Barta's bound for the XXZ model on an 8-site fragment of the triangular lattice

For 8 spins 1/2, H = Σ (−SᵢˣSⱼˣ − SᵢʸSⱼʸ + 2 SᵢᶻSⱼᶻ) over 11 bonds: 1–2, 1–5, 1–6, 2–3, 2–6, 3–4, 3–7, 4–7, 4–8, 5–6, 7–8. Bound the lowest energy E with total Sᶻ = 0, and the step from E to the lowest energy with Sᶻ = 1.

Bounds are rounded outwards (lower ones down, upper ones up) unless marked “about”, and the stars' minima are rounded down. Errors and the step's range come from the printed bounds.

Every exchange element is −1/2, though the graph has odd loops, so E ≥ min Hψ/ψ for any ψ > 0 on the 70 configurations with 4 spins down. If a counts antiparallel bonds, ψ = 1 has Hψ/ψ = 5.5 − 1.5a. As a is at most 9 and averages 11×2×4×4/(8×7) = 44/7, −8 ≤ E ≤ −3.928.

Take ψ = tᵃ with t = 1.58. Exchanging an antiparallel bond's spins adds −½t^(the change in a) to the diagonal energy. The worst configuration at each a:
a | configurations | down spins of the worst | Hψ/ψ
9 | 2 | {2,4,5,7} | −3.5 − ½(4t⁻¹ + 4t⁻² + t⁻⁴) ≥ −5.648
8 | 10 | {1,4,6,7} | −2.5 − ½(4 + 4t⁻¹) ≥ −5.766
7 | 24 | {2,3,4,5} | −1.5 − ½(t² + t + 3 + 2t⁻¹) ≥ −5.672
6 | 16 | {1,2,3,4} | −0.5 − ½(2t² + 2t + 2) ≥ −5.577
5 | 12 | {3,4,5,7} | 0.5 − ½(t⁴ + 4t) ≥ −5.777
4 | 4 | {1,2,3,6} | 1.5 − ½(2t² + 2t) ≥ −2.577
1 | 2 | {1,2,5,6} | 4.5 − ½(t⁴) ≥ 1.383
So E ≥ −5.777. Raising t worsens the row a = 5, and lowering it a = 8. Numerically, those values of a hold 0.36% and 42% of the true state's weight.

For comparison, a star of d bonds with Sᶻ = m has its lowest level at −Δ/4 − ½√((d+1)²/4 + (Δ² − 1)m²) if |m| ≤ (d − 1)/2, where Δ = 2 is the zz coupling. Its polarized states, at Δd/4, lie higher. H is half the sum of the stars of 2 and 3 bonds around every site, with the minima −0.5 − ½√(1.5² + 3×0.5²) and −0.5 − ½√(2² + 3×1²), so E ≥ ½(−2×1.367 − 6×1.823) = −6.836.

The eigenvector certifies −5.51826 ≤ E ≤ −5.51825. Barta's and Rayleigh's bounds, each optimized, with parameters counted after symmetry and errors relative to that upper end:
  tᵃ (1 parameter): −5.767 (4.5%) and −5.347 (3.1%)
  a factor per bond (4 parameters): −5.652 (2.4%) and −5.396 (2.2%)
  + pairs at distance 2 (6 parameters): −5.573 (0.99%) and −5.51810 (0.0027%)
  + all pairs (7 parameters): −5.565 (0.85%) and −5.51814 (0.0020%)
Rayleigh's best t is about 1.817, and at its unrounded value Barta's bound is about −8.6.

With 3 spins down, such functions give [−4.632, −4.61851]. So by them alone the step lies between −4.632 + 5.51814 = 0.88614 and −4.61851 + 5.565 = 0.94649. That sector's eigenvector certifies [−4.61932, −4.61931], and the two eigenvectors narrow the difference to [0.89893, 0.89895].